26 free fermions in a polyomino of 16 squares

· A B C D E
F G H I · ·
J K L · · ·
M N O · · ·
P · · · · ·

A to P are unit squares. Spinless fermions fill the lowest 26 levels λₙ of the continuum −∇² in their union, which has hard walls. Bound each level and the total energy. Which level is sin πx sin πy?

Bounds are rounded outwards (lower ones down, upper ones up). Gaps and percentages come from the printed bounds.

With area 16, the Li–Yau bound on the sum is 2π×26²/16 ≥ 265.4. Cutting the region into rectangles, and freeing each side that isn't entirely wall, lowers every level. A rectangle's levels are π² times the sum of (half-waves/length)² along x and y:

piece | size | hard on | levels/π²
ABGHKLNO | 2×4 | bottom, top | 0 + (1/4)² = 1/16; 0 + (1/2)² = 1/4; (1/2)² + (1/4)² = 5/16; (1/2)² + (1/2)² = 1/2; 0 + (3/4)² = 9/16; (1/2)² + (3/4)² = 13/16; 0 + 1 = 1; 1 + (1/4)² = 17/16; (1/2)² + 1 = 5/4; 1 + (1/2)² = 5/4; 0 + (5/4)² = 25/16; 1 + (3/4)² = 25/16; (1/2)² + (5/4)² = 29/16; 1 + 1 = 2; 0 + (3/2)² = 9/4; too high: (3/2)² + (1/4)² = 37/16
CI | 1×2 | bottom, top | 0 + (1/2)² = 1/4; 0 + 1 = 1; 1 + (1/2)² = 5/4; 1 + 1 = 2; 0 + (3/2)² = 9/4; too high: 1 + (3/2)² = 13/4
DE | 2×1 | right, bottom, top | (1/4)² + 1 = 17/16; (3/4)² + 1 = 25/16; too high: (5/4)² + 1 = 41/16
FJMP | 1×4 | left, bottom, top | (1/2)² + (1/4)² = 5/16; (1/2)² + (1/2)² = 1/2; (1/2)² + (3/4)² = 13/16; (1/2)² + 1 = 5/4; (1/2)² + (5/4)² = 29/16; too high: (3/2)² + (1/4)² = 37/16

Hard partitions raise every level:

piece | size | levels/π²
ABCDE | 5×1 | (1/5)² + 1 = 26/25; (2/5)² + 1 = 29/25; (3/5)² + 1 = 34/25; (4/5)² + 1 = 41/25; 1 + 1 = 2; (6/5)² + 1 = 61/25; (7/5)² + 1 = 74/25; too high: (8/5)² + 1 = 89/25
FGHJKLMNO | 3×3 | (1/3)² + (1/3)² = 2/9; (1/3)² + (2/3)² = 5/9; (2/3)² + (1/3)² = 5/9; (2/3)² + (2/3)² = 8/9; (1/3)² + 1 = 10/9; 1 + (1/3)² = 10/9; (2/3)² + 1 = 13/9; 1 + (2/3)² = 13/9; (1/3)² + (4/3)² = 17/9; (4/3)² + (1/3)² = 17/9; 1 + 1 = 2; (2/3)² + (4/3)² = 20/9; (4/3)² + (2/3)² = 20/9; 1 + (4/3)² = 25/9; (4/3)² + 1 = 25/9; (1/3)² + (5/3)² = 26/9; (5/3)² + (1/3)² = 26/9; too high: (2/3)² + (5/3)² = 29/9
I, P | 1×1 | 1 + 1 = 2; too high: 1 + 2² = 5

Crouzeix–Raviart levels μₙ on triangles of diameter at most h give 1/λₙ ≤ 1/μₙ + (0.1893h)² (Liu). This proves λ₃₀ ≥ 30, which lets the Lehmann–Goerisch method turn 29 piecewise polynomial Ritz functions into lower bounds. Level by level, there are four lower bounds and two upper ones:

n | ≥ cut | ≥ enclosing 6×5 box | ≥ Liu | ≥ Lehmann | ≤ Ritz | ≤ partitioned
1 | 0.61 | 0.66 | 1.78 | 1.78988 | 1.78989 | 2.20
2 | 2.46 | 1.49 | 3.27 | 3.28479 | 3.28480 | 5.49
3 | 2.46 | 1.85 | 5.09 | 5.12024 | 5.12026 | 5.49
4 | 3.08 | 2.67 | 5.54 | 5.56613 | 5.56614 | 8.78
5 | 3.08 | 2.86 | 7.04 | 7.08305 | 7.08307 | 10.27
6 | 4.93 | 3.82 | 8.20 | 8.25022 | 8.25024 | 10.97
7 | 4.93 | 4.04 | 9.91 | 9.98459 | 9.98462 | 10.97
8 | 5.55 | 4.64 | 10.23 | 10.29320 | 10.29322 | 11.45
9 | 8.01 | 4.78 | 11.11 | 11.17137 | 11.17138 | 13.43
10 | 8.01 | 5.96 | 11.69 | 11.76174 | 11.76176 | 14.26
11 | 9.86 | 6.02 | 12.61 | 12.69621 | 12.69623 | 14.26
12 | 9.86 | 6.59 | 13.50 | 13.58040 | 13.58042 | 16.19
13 | 10.48 | 7.24 | 14.17 | 14.25571 | 14.25573 | 18.65
14 | 10.48 | 7.41 | 15.11 | 15.21527 | 15.21530 | 18.65
15 | 12.33 | 7.93 | 16.98 | 17.12743 | 17.12746 | 19.74
16 | 12.33 | 8.43 | 17.24 | 17.36277 | 17.36280 | 19.74
17 | 12.33 | 8.78 | 17.97 | 18.15073 | 18.15078 | 19.74
18 | 12.33 | 10.14 | 19.41 | 19.59674 | 19.59680 | 19.74
19 | 15.42 | 10.26 | 19.60 | 19.73920 | 19.73921 | 21.94
20 | 15.42 | 10.40 | 20.48 | 20.66324 | 20.66329 | 21.94
21 | 15.42 | 10.70 | 21.53 | 21.73491 | 21.73500 | 24.09
22 | 17.88 | 10.96 | 23.04 | 23.27327 | 23.27347 | 27.42
23 | 17.88 | 11.44 | 23.84 | 24.10948 | 24.10966 | 27.42
24 | 19.73 | 12.33 | 24.55 | 24.81234 | 24.81264 | 28.52
25 | 19.73 | 13.17 | 26.18 | 26.50866 | 26.50933 | 28.52
26 | 22.20 | 13.42 | 27.19 | 27.49052 | 27.49167 | 29.22

Below, bracketing sums the cut and partitioned columns, and the finer Liu row and the last row sum theirs. The other rows are separate runs. Rows with a polynomial degree use Lehmann–Goerisch and Ritz, on meshes that are plain or graded towards the re-entrant corners. Liu's totals are compared with the last upper bound.

method | size | total ≥ | total ≤ | gap/upper | time
bracketing | 4 and 4 pieces | 276 | 450 | 39% | –
Liu, h = 0.35 | 724 edges | 347.0 | – | 11% | 0.1 s
Liu, h = 0.088 | 12112 edges | 387.2 | – | 0.88% | 3.0 s
degree 2 | 213 functions | no bound, as Ritz value 29 is 30.85 | 405.3 | – | 20 ms
degree 3 | 511 functions | 385.2 | 391.6 | 1.6% | 80 ms
degree 3, graded | 919 functions | 388.2 | 391.1 | 0.74% | 0.1 s
degree 5, graded | 3811 functions | 390.6220 | 390.6252 | 0.00082% | 0.5 s

The function sin πx sin πy vanishes on every grid line, so 2π² = 19.739… is an exact level. Only the enclosure of λ₁₉ contains it, so it is that level, and simple. It has 16 nodal domains, where Courant's theorem allows 19.